Proving the ground-state spin of a Möbius ladder with 3 rungs as a site energy varies

The six sites have one orbital each, and the nine bonds are 1–2–3–4–5–6, 1–4, 1–6, 2–5 and 3–6. The Hamiltonian is H = −t Σ hᵢⱼ + U Σ nᵢ↑nᵢ↓, where hᵢⱼ = Σσ (c†ᵢσ cⱼσ + h.c.) hops along a bond. Here t = 1 and U = 8, so energies are in units of t.

Let H(λ) be this Hamiltonian with the energy of sites 1, 2 and 3 lowered by λ. E(S) is the finite model's lowest energy with five electrons and total spin S. Which spin is lowest at each point of 0 ≤ λ ≤ 1?

Lower bounds are rounded down (after a tiny safety margin that can shift even round values), intervals where the spin is proved are rounded inwards, and those that contain a crossing outwards. Percentages come from the printed intervals.

Values on a grid prove nothing in between, but each E is a minimum of functions linear in λ, and so is concave. It therefore lies above the chord through any two lower bounds, between their points, and below the straight line ⟨H(λ)⟩ of any one trial state, whose slope is that state's occupation of the shifted sites, with a minus sign. The lower bounds below come from verified Cholesky factorizations (the numbers of multiplets are 210 for S = 1/2 and 84 for S = 3/2; 0.1 s in all), and the lines from the lowest state at each point, rounded upwards.

λ | E(1/2) ≥ | line above E(1/2) | E(3/2) ≥ | line above E(3/2) | other spins ≥
0 | −3.3900 | −3.3899 − 2.3823λ | −3.4565 | −3.4564 − 2.5523λ | −3.0001
0.32 | −4.2973 | −3.382 − 2.8601λ | −4.2988 | −3.4462 − 2.6641λ | −3.8081
0.4 | −4.5265 | −3.3783 − 2.8702λ | −4.5126 | −3.4406 − 2.6796λ | −4.0126
1 | −6.2669 | −3.3401 − 2.9266λ | −6.1529 | −3.3679 − 2.7849λ | −5.5769

The lines above E(1/2) from λ = 0.4 and 1 meet at λ ≈ 0.6773, at a height of −5.3223. The nearest rival chord, under E(3/2), is at −5.2707 there and clears both ends too, so S = 1/2 on that whole interval. Between λ = 0.32 and 0.4, the chord under E(1/2) minus the line −3.4462 − 2.6641λ above E(3/2) goes from 0.001412 to −0.01466, which gives S = 3/2 from 0.32 up to 0.3270. Between λ = 0.4 and 0.32, the chord under E(3/2) minus the line −3.3783 − 2.8702λ above E(1/2) goes from 0.01378 to −0.002036, which gives S = 1/2 from 0.4 down to 0.331. The points were chosen one at a time, each near the middle of a long stretch that was still open. Using every interval's chords and the lines from its two ends, they decide this much:

point added | proved | share of the range left open
0 and 1 | S = 3/2 on (0, 0.2); S = 1/2 on (0.51, 1) | 31%
0.4 | S = 3/2 on (0, 0.313); S = 1/2 on (0.341, 1) | 2.8%
0.32 | S = 3/2 on (0, 0.327); S = 1/2 on (0.3284, 1) | 0.14%

The quartet and the doublet cross somewhere in 0.3270 ≤ λ ≤ 0.3284. At λ = 0.32 their lines' slopes are −2.6641 and −2.8601, so raising λ favours the doublet.